Anticommuting sets for ten Majorana fermions with ten couplings

The γᵢ are Hermitian, with γᵢγⱼ + γⱼγᵢ = 2δᵢⱼ, and act on 32 states, of both fermion parities. A string is a Hermitian product such as iγ₁γ₂, and squares to 1. Enclose the lowest eigenvalue E₀ of
  (a) H = −iγ₂γ₄ + iγ₆γ₉ + γ₁γ₂γ₆γ₉ − γ₁γ₄γ₆γ₇ − γ₁γ₆γ₇γ₈ − γ₂γ₃γ₄γ₅ − γ₂γ₃γ₇γ₈ − γ₂γ₅γ₉γ₁₀ + γ₃γ₄γ₈γ₁₀ − γ₄γ₅γ₉γ₁₀
  (b) H = 2iγ₂γ₄ + iγ₆γ₉ − 2γ₁γ₂γ₆γ₉ − γ₁γ₄γ₆γ₇ − γ₁γ₆γ₇γ₈ − 2γ₂γ₃γ₄γ₅ − γ₂γ₃γ₇γ₈ − γ₂γ₅γ₉γ₁₀ + 2γ₃γ₄γ₈γ₁₀ + 2γ₄γ₅γ₉γ₁₀

Bounds are rounded outwards (lower ones down, upper ones up). Percentages come from the rounded numbers as printed.

(a) Giving each term its own lowest eigenvalue, E₀ ≥ −10. These terms anticommute:
  iγ₂γ₄ with γ₁γ₂γ₆γ₉, γ₁γ₄γ₆γ₇, γ₂γ₃γ₇γ₈, γ₂γ₅γ₉γ₁₀, γ₃γ₄γ₈γ₁₀, γ₄γ₅γ₉γ₁₀
  iγ₆γ₉ with γ₁γ₄γ₆γ₇, γ₁γ₆γ₇γ₈, γ₂γ₅γ₉γ₁₀, γ₄γ₅γ₉γ₁₀
  γ₁γ₂γ₆γ₉ with γ₂γ₃γ₄γ₅, γ₂γ₃γ₇γ₈, γ₄γ₅γ₉γ₁₀
  γ₁γ₄γ₆γ₇ with γ₁γ₆γ₇γ₈, γ₂γ₃γ₄γ₅, γ₂γ₃γ₇γ₈, γ₃γ₄γ₈γ₁₀, γ₄γ₅γ₉γ₁₀
  γ₁γ₆γ₇γ₈ with γ₃γ₄γ₈γ₁₀
  γ₂γ₃γ₇γ₈ with γ₂γ₅γ₉γ₁₀
  γ₂γ₅γ₉γ₁₀ with γ₃γ₄γ₈γ₁₀, γ₄γ₅γ₉γ₁₀
A sum Σ aP of mutually anticommuting strings squares to Σ a², so it is at least −√(Σ a²). Splitting the terms into such groups,
  −iγ₂γ₄ − γ₂γ₃γ₇γ₈ + γ₁γ₂γ₆γ₉ ≥ −√(1 + 1 + 1) = −√3
  −γ₁γ₄γ₆γ₇ − γ₁γ₆γ₇γ₈ + γ₃γ₄γ₈γ₁₀ ≥ −√(1 + 1 + 1) = −√3
  iγ₆γ₉ − γ₂γ₅γ₉γ₁₀ − γ₄γ₅γ₉γ₁₀ ≥ −√(1 + 1 + 1) = −√3
  −γ₂γ₃γ₄γ₅ ≥ −1
and E₀ ≥ −1 − 3√3 ≥ −6.1962.

Putting a = ⟨P⟩ gives Σ⟨P⟩² ≤ 1 on any such set. These inequalities can be added with weights, even where the sets overlap. The weighted sets
  1 × {γ₁γ₄γ₆γ₇, γ₂γ₃γ₄γ₅}
  3 × {iγ₂γ₄, γ₁γ₂γ₆γ₉, γ₂γ₃γ₇γ₈}
  2 × {γ₁γ₂γ₆γ₉, γ₂γ₃γ₄γ₅}
  4 × {γ₁γ₄γ₆γ₇, γ₁γ₆γ₇γ₈, γ₃γ₄γ₈γ₁₀}
  1 × {iγ₂γ₄, γ₂γ₃γ₇γ₈, γ₂γ₅γ₉γ₁₀}
  4 × {iγ₆γ₉, γ₂γ₅γ₉γ₁₀, γ₄γ₅γ₉γ₁₀}
add up to 4⟨iγ₂γ₄⟩² + 4⟨iγ₆γ₉⟩² + 5⟨γ₁γ₂γ₆γ₉⟩² + 5⟨γ₁γ₄γ₆γ₇⟩² + 4⟨γ₁γ₆γ₇γ₈⟩² + 3⟨γ₂γ₃γ₄γ₅⟩² + 4⟨γ₂γ₃γ₇γ₈⟩² + 5⟨γ₂γ₅γ₉γ₁₀⟩² + 4⟨γ₃γ₄γ₈γ₁₀⟩² + 4⟨γ₄γ₅γ₉γ₁₀⟩² ≤ 15. By Cauchy–Schwarz, with each squared coupling divided by its coefficient in that sum,
  ⟨H⟩² ≤ 15·(1/4 + 1/4 + 1/5 + 1/5 + 1/4 + 1/3 + 1/4 + 1/5 + 1/4 + 1/4) = 73/2,
so E₀ ≥ −√146/2 ≥ −6.0416.

For an upper bound, start from the uniform mixture with γ₂γ₃γ₄γ₅ = γ₂γ₃γ₇γ₈ = γ₄γ₅γ₉γ₁₀ = 1, γ₃γ₄γ₈γ₁₀ = −1. With c = cos θ and s = sin θ, U = exp(iθG/2) has U†PU = cP + i·sPG if P anticommutes with G. Apply U in turn for
  G = γ₄γ₅γ₆γ₁₀, c₁ = 21/29, s₁ = −20/29
  G = iγ₁γ₃γ₄γ₆γ₇γ₁₀, c₂ = 15/17, s₂ = 8/17
  G = γ₃γ₄γ₇γ₈, c₃ = 12/13, s₃ = 5/13
  G = iγ₁γ₃γ₄γ₅γ₆γ₉, c₄ = 24/25, s₄ = 7/25
Only products of the fixed strings have nonzero means in the starting state, so ⟨iγ₂γ₄⟩ = s₃c₄ = 24/65, ⟨iγ₆γ₉⟩ = s₁c₂ = −300/493, ⟨γ₁γ₂γ₆γ₉⟩ = −s₄ = −7/25, ⟨γ₁γ₄γ₆γ₇⟩ = ⟨γ₂γ₅γ₉γ₁₀⟩ = 0, ⟨γ₁γ₆γ₇γ₈⟩ = s₂ = 8/17, ⟨γ₂γ₃γ₄γ₅⟩ = c₄ = 24/25, ⟨γ₂γ₃γ₇γ₈⟩ = c₃c₄ = 288/325, ⟨γ₃γ₄γ₈γ₁₀⟩ = −c₂c₃ = −180/221, ⟨γ₄γ₅γ₉γ₁₀⟩ = c₁c₃c₄ = 6048/9425. This gives ⟨H⟩ = −24/65 − 300/493 − 7/25 − 8/17 − 24/25 − 288/325 − 180/221 − 6048/9425 ≤ −5.0306.

Hence −6.0416 ≤ E₀ ≤ −5.0306, a gap of 20% of the trial energy's depth below the spectrum's mean (at 0). Numerically (uncertified) E₀ ≈ −5.4402, so the lower bound has 59% of the slack. In the numerical ground state the sets have Σ⟨P⟩² ≈ 0.80, 0.85, 0.90, 0.86, 0.83, 0.83. Equality in the bound would need, among other things, ⟨iγ₂γ₄⟩ ≈ 0.62, ⟨γ₁γ₄γ₆γ₇⟩ ≈ 0.50 and ⟨γ₂γ₅γ₉γ₁₀⟩ ≈ 0.50, where that state has 0.33, 0.28 and 0.41.

(b) Term by term, E₀ ≥ −15. Grouping the terms,
  2iγ₂γ₄ − γ₂γ₃γ₇γ₈ − 2γ₁γ₂γ₆γ₉ ≥ −√(4 + 1 + 4) = −3
  −γ₁γ₄γ₆γ₇ − γ₁γ₆γ₇γ₈ + 2γ₃γ₄γ₈γ₁₀ ≥ −√(1 + 1 + 4) = −√6
  iγ₆γ₉ − γ₂γ₅γ₉γ₁₀ + 2γ₄γ₅γ₉γ₁₀ ≥ −√(1 + 1 + 4) = −√6
  −2γ₂γ₃γ₄γ₅ ≥ −2
and E₀ ≥ −5 − 2√6 ≥ −9.8990.

The weighted sets
  3 × {iγ₂γ₄, γ₁γ₂γ₆γ₉, γ₂γ₃γ₇γ₈}
  5 × {γ₁γ₂γ₆γ₉, γ₂γ₃γ₄γ₅}
  1 × {iγ₂γ₄, γ₁γ₄γ₆γ₇, γ₃γ₄γ₈γ₁₀}
  4 × {γ₁γ₄γ₆γ₇, γ₁γ₆γ₇γ₈, γ₃γ₄γ₈γ₁₀}
  1 × {iγ₂γ₄, γ₂γ₅γ₉γ₁₀, γ₃γ₄γ₈γ₁₀}
  2 × {iγ₂γ₄, γ₁γ₂γ₆γ₉, γ₄γ₅γ₉γ₁₀}
  4 × {iγ₆γ₉, γ₂γ₅γ₉γ₁₀, γ₄γ₅γ₉γ₁₀}
add up to 7⟨iγ₂γ₄⟩² + 4⟨iγ₆γ₉⟩² + 10⟨γ₁γ₂γ₆γ₉⟩² + 5⟨γ₁γ₄γ₆γ₇⟩² + 4⟨γ₁γ₆γ₇γ₈⟩² + 5⟨γ₂γ₃γ₄γ₅⟩² + 3⟨γ₂γ₃γ₇γ₈⟩² + 5⟨γ₂γ₅γ₉γ₁₀⟩² + 6⟨γ₃γ₄γ₈γ₁₀⟩² + 6⟨γ₄γ₅γ₉γ₁₀⟩² ≤ 20. By Cauchy–Schwarz,
  ⟨H⟩² ≤ 20·(4/7 + 1/4 + 4/10 + 1/5 + 1/4 + 4/5 + 1/3 + 1/5 + 4/6 + 4/6) = 1822/21,
so E₀ ≥ −9.3147.

For an upper bound, start from the uniform mixture with γ₂γ₃γ₄γ₅ = γ₂γ₃γ₇γ₈ = 1, γ₃γ₄γ₈γ₁₀ = γ₄γ₅γ₉γ₁₀ = −1. Apply U in turn for
  G = γ₂γ₅γ₉γ₁₀, c₁ = 12/13, s₁ = 5/13
  G = iγ₁γ₂γ₄γ₅γ₆γ₁₀, c₂ = 12/13, s₂ = 5/13
  G = iγ₁γ₃γ₄γ₆γ₇γ₁₀, c₃ = 12/13, s₃ = 5/13
  G = γ₄γ₅γ₆γ₁₀, c₄ = 24/25, s₄ = 7/25
Then ⟨iγ₂γ₄⟩ = −s₁c₃c₄ = −288/845, ⟨iγ₆γ₉⟩ = −c₁c₂s₄ = −1008/4225, ⟨γ₁γ₂γ₆γ₉⟩ = c₁s₂c₄ = 288/845, ⟨γ₁γ₄γ₆γ₇⟩ = ⟨γ₂γ₅γ₉γ₁₀⟩ = 0, ⟨γ₁γ₆γ₇γ₈⟩ = c₁s₃c₄ = 288/845, ⟨γ₂γ₃γ₄γ₅⟩ = c₂ = 12/13, ⟨γ₂γ₃γ₇γ₈⟩ = c₁c₂ = 144/169, ⟨γ₃γ₄γ₈γ₁₀⟩ = −c₁c₃ = −144/169, ⟨γ₄γ₅γ₉γ₁₀⟩ = −c₁c₂c₄ = −3456/4225. This gives ⟨H⟩ = 2·(−288/845) − 1008/4225 − 2·(288/845) − 288/845 − 2·(12/13) − 144/169 + 2·(−144/169) + 2·(−3456/4225) = −6744/845 ≤ −7.9810.

Hence −9.3147 ≤ E₀ ≤ −7.9810, a gap of 17% of the trial energy's depth below the spectrum's mean (at 0). Numerically E₀ ≈ −8.4819, so the lower bound has 62% of the slack. In the ground state the sets have Σ⟨P⟩² ≈ 0.93, 0.96, 0.79, 0.85, 0.82, 0.82, 0.79. Equality in the bound would need, among other things, ⟨iγ₂γ₄⟩ ≈ −0.61, ⟨γ₁γ₄γ₆γ₇⟩ ≈ 0.43 and ⟨γ₂γ₅γ₉γ₁₀⟩ ≈ 0.43, where that state has −0.38, 0.18 and 0.24.